Lowest energy at 10 flux quanta per cell in a hexagonal lattice with plane group p6

A spinless charge in the infinite plane has H = (−i∇ − A)² + V, with

V = −0.1 C₁ − 0.05 C₂
C₁ = cos 2x + cos 2y + cos(2x − 2y)
C₂ = cos(3x − 2y) + cos(2x + y) + cos(x − 3y)

The coordinates are the phases bᵢ·r of the cell's reciprocal basis, so ∇² = ∂x² + ∂x∂y + ∂y², with energies in units of ħ²b₁²/2m. Reciprocal vectors G = (h, j) have integer entries, and |G|² = h² + hj + j². Lengths are in units of 1/b₁. The field B = curl A is uniform, and B times the cell's area is 2π × 10. Bound the bottom E₀ of the spectrum.

Bounds are rounded outwards (lower ones down, upper ones up) unless marked ≈, and the factors exp(−X/2) and √(1 − exp(−X)) below are rounded up. Percentages come from the printed numbers.

The cell's area is 4π²/√0.75, so B ≈ 1.3783222, and without V the Landau levels are (2n + 1)B. Term by term, V ≥ v = −(0.1×3 + 0.05×3) = −0.45. Hence E₀ ≥ B + v ≥ 0.9283. By the diamagnetic inequality, E₀ is also at least its value with no field, which plane waves put above −0.0044. To mix the two, let K = (−i∇ − A)² ≥ B and write H = 0.9K + (0.1K + V). The bracket is at least the bottom of −0.1∇² + V, which plane waves put above −0.0630. So E₀ ≥ 0.9B − 0.0630 ≥ 1.1774, better than either.

Let P project on the lowest Landau level. It turns a wave exp(iG·r) into exp(−X/2) times a unitary, with X = |G|²/2B. These are the waves of V and V²:

wave | G² | sum of coefficients' sizes ≤ | X | exp(−X/2) ≤
C₁ | 4 | 3 | 1.451 | 0.485
C₂ | 7 | 3 | 2.54 | 0.281
C₃ = cos x + cos y + cos(x − y) | 1 | 3 | 0.363 | 0.835
C₄ = cos(2x − y) + cos(x − 2y) + cos(x + y) | 3 | 3 | 1.088 | 0.581
C₅ = cos 3x + cos 3y + cos(3x − 3y) | 9 | 3 | 3.26 | 0.196
C₆ = cos(4x − 2y) + cos(2x − 4y) + cos(2x + 2y) | 12 | 3 | 4.35 | 0.114
C₇ = cos(4x − y) + cos(3x − 4y) + cos(x + 3y) | 13 | 3 | 4.72 | 0.095
C₈ = cos 4x + cos 4y + cos(4x − 4y) | 16 | 3 | 5.804 | 0.055
C₉ = cos(5x − 2y) + cos(3x − 5y) + cos(2x + 3y) | 19 | 3 | 6.89 | 0.032
C₁₀ = cos(5x − y) + cos(4x − 5y) + cos(x + 4y) | 21 | 3 | 7.62 | 0.023
C₁₁ = cos(5x − 4y) + cos(4x + y) + cos(x − 5y) | 21 | 3 | 7.62 | 0.023
C₁₂ = cos(6x − 4y) + cos(4x + 2y) + cos(2x − 6y) | 28 | 3 | 10.2 | 0.007

So ‖PVP‖ ≤ 0.3×0.485 + 0.15×0.281 = 0.18765. Each wave leaks out of the level with amplitude √(1 − exp(−X)), so the squared coupling to higher levels is at most (0.3×0.876 + 0.15×0.96)² ≤ 0.1655. It's also at most ‖PV²P‖, and
V² = 0.01875 + 0.01 C₁ + 0.0025 C₂ + 0.005 C₃ + 0.005 C₄ + 0.005 C₅ + 0.01 C₆ + 0.005 C₇ + 0.005 C₈ + 0.005 C₉ + 0.0025 C₁₀ + 0.005 C₁₁ + 0.00125 C₁₂
makes that at most 0.01875 + 0.03×0.485 + 0.0075×0.281 + 0.015×0.835 + 0.015×0.581 + 0.015×0.196 + 0.03×0.114 + 0.015×0.095 + 0.015×0.055 + 0.015×0.032 + 0.0075×0.023 + 0.015×0.023 + 0.00375×0.007 ≤ 0.0663. The two blocks of H are at least B − 0.18765 ≥ 1.19067 and 3B + v ≥ 3.68496. The 2×2 matrix with that diagonal and squared coupling 0.0663 gives E₀ ≥ 1.1643, which is no improvement. From above, the level's Gaussian state damps each wave by exp(−X). Centred at (0, 0)π, where C₁ ≈ 3.00 and C₂ ≈ 3.00, it gives E₀ ≤ 1.2962.

The unitaries for (1, 0) and (0, 1) commute up to exp(±2πi × 1/10), so they reduce to 10×10 clock and shift matrices, times phases exp(iθ₁) and exp(iθ₂). Now let P keep N levels. At each θ, Ritz's method gives an upper bound. Any E < (2N + 1)B + v is a lower one if no eigenvalue falls below it on subtracting [PV²P − (PVP)²]/[(2N + 1)B + v − E] (Schur). The best state's energy is stationary in θ, so a grid of half-spacing δ misses it by at most ½Σ|V(G)|(|h| + |j|)²δ² ≈ 2.45δ², an allowance that the lower bounds include.

N | (2N + 1)B + v | E₀ ≥ | E₀ ≤ | width/(B − E₀) | allowance for θ | time
1 | 3.68 | 1.2779 | 1.2909 | 14% | 8.3×10⁻⁵ | 0.7 s
2 | 6.44 | 1.2829 | 1.2870 | 4.3% | 8.3×10⁻⁵ | 0.7 s
4 | 11.95 | 1.28360 | 1.28375 | 0.16% | 9.2×10⁻⁶ | 2.8 s
8 | 22.98 | 1.283629 | 1.283640 | 0.012% | 9.2×10⁻⁶ | 9.2 s

So 1.283629 ≤ E₀ ≤ 1.283640, and the lattice lowers the energy by between 0.094682 and 0.094694. The lowest level's upper bound alone finds 92% of the proved 0.094682. At other fields:

flux quanta | B | E₀ | B − E₀
0 | 0 | [−0.0044, −0.0043] | [0.0043, 0.0044]
5 | 0.68916 | [0.6470, 0.6475] | [0.0416, 0.0422]
10 | 1.3783222 | [1.283629, 1.283640] | [0.094682, 0.094694]
20 | 2.75664 | [2.5640, 2.5643] | [0.1923, 0.1927]